Ground-state phase diagram of the 4-state Potts model on the stacked triangular lattice

The infinite stacked triangular lattice consists of the integer points (x, y, z), with metric R² = x² + xy + y² + 2z². Each site has one of 4 colours s, and H = Σ J δ(sᵢ, sⱼ), counting each pair once, with couplings labelled by symmetry class.

class | R² | example | pairs per site
1 | 1 | (0,0,0) to (1,0,0) | 3
2 | 2 | (0,0,0) to (0,0,1) | 1
5 | 5 | (0,0,0) to (1,1,1) | 6

Bound the ground-state energy per site, E₀, for all real J₁, J₂ and J₅.

With spatial averages P = ⟨δ(sᵢ, sⱼ)⟩, the energy per site is E = 3J₁P₁ + J₂P₂ + 6J₅P₅. An inequality that holds in every state of a small cluster can be averaged over all the cluster's symmetry images. That makes it a linear constraint on these moments in any configuration, periodic or not. Below, a, b, c, … are the values on a cluster's sites, in order, and brackets give the classes of their pairs.

On the tetrahedron a (1,1,0), b (1,0,0), c (0,0,0), d (0,0,1) [ab, bc in class 1; cd in 2; da in 5], one of a = b, b = c, c = d, d ≠ a must fail. Their failure rates obey 2(1 − P₁) + (1 − P₂) + (P₅) ≥ 1, or L₁ = 2 − 2P₁ − P₂ + P₅ ≥ 0.
On the tetrahedron a (0,0,0), b (1,0,0), c (1,1,0), d (0,0,1) [ab, bc in 1; da in 2; cd in 5], one of a = b, b = c, c = d, d ≠ a must fail. Their failure rates obey 2(1 − P₁) + (1 − P₅) + (P₂) ≥ 1, or L₂ = 2 − 2P₁ + P₂ − P₅ ≥ 0.
On the tetrahedron a (0,0,0), b (2,−1,1), c (1,1,0), d (0,0,1) [da in 2; ab, bc, cd in 5], one of a = b, b = c, c = d, d ≠ a must fail. Their failure rates obey 3(1 − P₅) + (P₂) ≥ 1, or L₃ = 2 + P₂ − 3P₅ ≥ 0.
On a (1,−1,0), b (−1,0,0), c (0,0,0), d (0,1,0), e (0,0,1) [ac, bc, cd in 1; ce in 2; ae, be, de in a further class 3, with R² = 3; ab, ad, bd in a further class 3′, with R² = 3], weights 1, 1, −2, 1, 1 give ⟨Σ N²⟩ = 8 − 12P₁ − 4P₂ + 6P₃ + 6P₃′ ≥ 1+1, or 3 − 6P₁ − 2P₂ + 3P₃ + 3P₃′ ≥ 0. Here N is the total weight of the sites of one colour, and 4 integers with a given sum have the least Σ N² when as equal as possible. On a (2,−1,0), b (0,0,0), c (1,1,0), d (0,0,1), e (1,0,1) [de in 1; bd in 2; ae, be, ce in 3; ab, ac, bc in 3′; ad, cd in 5], weights 1, −1, 1, 2, −1 give ⟨Σ N²⟩ = 8 − 4P₁ − 4P₂ + 8P₅ − 2P₃ − 2P₃′ ≥ 1+1, or 3 − 2P₁ − 2P₂ + 4P₅ − P₃ − P₃′ ≥ 0. Adding these two with weights 1 and 3 cancels P₃ and P₃′ and leaves 12 − 12P₁ − 8P₂ + 12P₅ ≥ 0, or L₄ = 3 − 3P₁ − 2P₂ + 3P₅ ≥ 0.
On the tetrahedron a (−1,0,0), b (0,0,0), c (0,1,0), d (1,−1,1) [ab, bc in 1; bd in 3; ac in 3′; ad, cd in 5], weights 1, 1, 1, −1 give ⟨Σ N²⟩ = 4 + 4P₁ − 4P₅ − 2P₃ + 2P₃′ ≥ 1+1, or 1 + 2P₁ − 2P₅ − P₃ + P₃′ ≥ 0. On a (2,−1,0), b (0,0,0), c (1,1,0), d (0,0,1), e (1,0,1) [de in 1; bd in 2; ae, be, ce in 3; ab, ac, bc in 3′; ad, cd in 5], weights −1, 1, −1, 2, 1 give ⟨Σ N²⟩ = 8 + 4P₁ + 4P₂ − 8P₅ − 2P₃ − 2P₃′ ≥ 1+1, or 3 + 2P₁ + 2P₂ − 4P₅ − P₃ − P₃′ ≥ 0. On a (0,0,0), b (1,0,0), c (0,1,0), d (0,0,1), e (1,0,1), f (0,1,1) [ab, ac, bc, de, df, ef in 1; ad, be, cf in 2; ae, af, bd, bf, cd, ce in 3], unit weights give ⟨Σ N²⟩ = 6 + 12P₁ + 6P₂ + 12P₃ ≥ 4+4+1+1, or −2 + 6P₁ + 3P₂ + 6P₃ ≥ 0. Adding these three with weights 3, 3 and 1 cancels P₃ and P₃′ and leaves L₅ = 10 + 18P₁ + 9P₂ − 18P₅ ≥ 0.
On a (0,0,0), b (1,0,0), c (2,0,0), d (0,1,0), e (1,1,0), f (0,2,0), g (1,0,1), k (0,1,1), l (1,1,1), with [ab] for δ(a, b), add these lines, whose means follow the arrows:
  [ab] + [ad] + [bc] + [bd] + [be] + [ce] + [de] + [df] + [ef] + [gk] + [gl] + [kl] → 12P₁
  [bg] + [dk] + [el] → 3P₂
  −([al] + [ck] + [fg]) → −3P₅
Over 4⁹ states the least sum is −1, so L₆ = 1 + 12P₁ + 3P₂ − 3P₅ ≥ 0.

These, with the obvious P₁ ≥ 0, P₂ ≥ 0, 1 − P₂ ≥ 0 and P₅ ≥ 0, enclose a polytope with 13 vertices. As E is linear, its least value at a vertex bounds E₀ from below.

vertex | k with Lₖ = 0 | P₁ | P₂ | P₅ | E
I | 1, 2, 3 | 1 | 1 | 1 | 3J₁ + J₂ + 6J₅
II | 1, 2, 4 | 1 | 0 | 0 | 3J₁
III | 4 | 1/3 | 1 | 0 | J₁ + J₂
IV | 3 | 0 | 1 | 1 | J₂ + 6J₅
V | – | 0 | 0 | 0 | 0
VI | 1, 4 | 2/3 | 1 | 1/3 | 2J₁ + J₂ + 2J₅
VII | 2, 3 | 2/3 | 0 | 2/3 | 2J₁ + 4J₅
VIII | – | 0 | 1 | 0 | J₂
IX | 6 | 0 | 0 | 1/3 | 2J₅
X | 3, 5 | 1/9 | 0 | 2/3 | (J₁ + 12J₅)/3
XI | 3, 5 | 0 | 2/3 | 8/9 | (2J₂ + 16J₅)/3
XII | 5, 6 | 2/27 | 0 | 17/27 | (2J₁ + 34J₅)/9
XIII | 5, 6 | 0 | 4/9 | 7/9 | (4J₂ + 42J₅)/9

Periodic structures realize these:
I: colour 1 everywhere.
II: colour 1 where z ≡ 0 mod 2; otherwise colour 2 (2-site cell).
III: colour 1 where y ≡ 0 mod 3; colour 2 for 2; otherwise colour 3 (3-site cell).
IV: colour 1 where x − y ≡ 0 mod 3; colour 2 for 1; otherwise colour 3 (3-site cell).
V: colour 1 where x − y − z ≡ 0 mod 3; colour 2 for 1; otherwise colour 3 (3-site cell).
VI: colour 1 where y ≡ 0, 1 mod 4; otherwise colour 2 (4-site cell).
VII: colour 1 where y + 2z ≡ 0, 1 mod 4; otherwise colour 2 (4-site cell).
VIII: colour 1 at (0,0,0); colour 2 at (0,1,0); colour 3 at (1,0,0); otherwise colour 4, with periods (0,0,1), (2,0,0), (0,2,0) (4-site cell).
IX: colour 1 at (0,0,0); colour 2 at (0,1,1); colour 3 at (0,1,0); otherwise colour 4, with periods (1,0,1), (1,0,−1), (0,2,0) (4-site cell).
X: colour 1 where x − y + 3z ≡ 0 mod 6; colour 2 for 1; colour 3 for 3, 5; otherwise colour 4 (6-site cell).
XI: colour 1 where x − y + 3z ≡ 0 mod 6; colour 2 for 3; colour 3 for 1, 4; otherwise colour 4 (6-site cell).

No structure was found for XII or XIII, so the bounds do not meet everywhere. At J₁ = 62, J₂ = 72, J₅ = −21, for example, XIII and XI give −66 ≤ E₀ ≤ −64, a gap of 0.80% of the range of the realized vertices' energies, −64 to 186. A realized vertex is a ground state wherever no adjacent vertex (in brackets) is lower, for example:
V: J₁ ≥ 0 (II), J₂ ≥ 0 (VIII), J₅ ≥ 0 (IX).
VI: J₁ + 4J₅ ≥ 0 (I), J₁ ≥ J₂ + 2J₅ (II), J₁ + 2J₅ ≤ 0 (III).
VII: J₁ + J₂ + 2J₅ ≥ 0 (I), J₁ ≥ 4J₅ (II), J₁ ≤ 0 (X).
VIII: J₁ ≥ 0 (III), J₅ ≥ 0 (IV), J₂ ≤ 0 (V).
IX: J₅ ≤ 0 (V), J₁ + 8J₅ ≥ 0 (XII), J₂ + 6J₅ ≥ 0 (XIII).
X: J₁ ≥ 0 (VII), 2J₂ + 4J₅ ≥ J₁ (XI), J₁ + 2J₅ ≤ 0 (XII).
XI: J₂ + 2J₅ ≥ 0 (IV), J₁ ≥ 2J₂ + 4J₅ (X), J₂ + 3J₅ ≤ 0 (XIII).

The last table starts from the box in which each moment has its own range, and admits the Lₖ by cluster size. It counts the region's vertices and those that a structure realizes. The searches whose results were kept took 0.2 s.

inequalities | vertices | realized | relative volume
none | 8 | 5 | 1.43
up to 4 sites | 8 | 6 | 1.02
up to 5 sites | 9 | 8 | 1.004
up to 6 sites | 11 | 10 | 1.002
up to 9 sites | 13 | 11 | 1.000